A particle in a convex hexagon

The vertices are A(1, 0), B(8, 0), C(9, 2), D(8, 3), E(1, 5) and F(0, 1). Bound the lowest eigenvalue λ of the continuum −∇² with hard walls.

Bounds are rounded outwards (lower ones down, upper ones up), and mean energies are rounded up. Gaps and errors come from the printed bounds.

Each side has a linear function d that vanishes on it, and a point's distance from it is d/|∇d|.

side | function | length | value at (3, 2) | length/distance
AB | d₁ = y | 7 | 2 | 7/2
BC | d₂ = y + 16 − 2x | √5 | 12 | 5/12
CD | d₃ = 11 − x − y | √2 | 6 | 1/3
DE | d₄ = 37 − 2x − 7y | √53 | 17 | 53/17
EF | d₅ = 4x + 1 − y | √17 | 11 | 17/11
FA | d₆ = x + y − 1 | √2 | 4 | 1/2

The area is S = 32, the perimeter P = 23.468, and the last column adds up to Q = 9.4131. As 15d₁ + 2d₄ + d₅ = 75, the inradius is R ≤ 75/(15 + 2√53 + √17) ≤ 2.227. With j = 2.4048255… the first zero of J₀, the classical inequalities for convex regions give:

name | inequality | bound
Hersch | λ ≥ (π/2R)² | 0.4975
Makai | λ ≥ (πP/4S)² | 0.3317
Faber–Krahn | λ ≥ πj²/S | 0.5677
Pólya–Szegő | λ ≤ j²Q/2S | 0.8506
Pólya | λ ≤ (πP/2S)² | 1.328

Next, |∇ψ|² = (1/40)(∂xψ − 3∂yψ)² + (6/35)(∂xψ + 2∂yψ)² + (5/56)(3∂xψ − ∂yψ)². The longest chords in these directions are (5/3)×(1, −3) (between E and (8/3, 0)), (35/16)×(1, 2) (between A and (51/16, 35/8)) and (35/13)×(3, −1) (between C and (12/13, 61/13)). On a chord t×v, the squared derivative along v costs at least π²/t², so λ ≥ π²(9/1000 + 1536/42875 + 169/13720) ≥ 0.5639.

Barta's bound is the infimum of −∇²φ/φ for a positive φ. With φ = d₁^0.7 d₂^0.6 d₄ d₅^0.8 d₆^0.4 that ratio is

0.21/d₁² + 1.2/d₂² + 2.72/d₅² + 0.48/d₆² − 0.84/(d₁d₂) + 9.8/(d₁d₄) + 1.12/(d₁d₅) − 0.56/(d₁d₆) + 3.6/(d₂d₄) + 8.64/(d₂d₅) + 0.48/(d₂d₆) + 1.6/(d₄d₅) + 7.2/(d₄d₆) − 1.92/(d₅d₆).

Exact Bernstein coefficients on 16 triangles show it to be at least 0.51. At (3, 2.1), where d = (2.1, 12.1, 5.9, 16.3, 10.9, 4.1), it is 0.5116. This bound is below Faber–Krahn's.

Crouzeix–Raviart elements prove λ₂ ≥ 1.26, so Temple's bound is mean − variance/(1.26 − mean). The trial states are d₁d₂d₃d₄d₅d₆ times a polynomial. The mean energy and variance below belong to the polynomial that is best for Temple, and Rayleigh's upper bound has its own.

degree | terms | mean | variance | Temple | Rayleigh | gap/Rayleigh | time
0 | 1 | 0.7797 | 0.0674 | 0.6393 | 0.7797 | 18% | 6 ms
1 | 3 | 0.77703 | 0.06445 | 0.6435 | 0.7762 | 17% | 6 ms
2 | 6 | 0.7722 | 0.0451 | 0.6797 | 0.7661 | 11% | 8 ms
4 | 15 | 0.7719 | 0.031532 | 0.7072 | 0.7636 | 7.4% | 10 ms
6 | 28 | 0.7694 | 0.02356 | 0.7213 | 0.7630 | 5.5% | 20 ms
8 | 45 | 0.76862 | 0.0188 | 0.7303 | 0.76276 | 4.3% | 40 ms

Lehmann–Goerisch with 846 quintic finite-element functions gives 0.7626103 ≤ λ ≤ 0.7626109. Measured from the latter, Temple's error at degree 8 is about 220 times Rayleigh's. At D, with 150.9°, ψ grows as r^1.19, but these polynomials as r².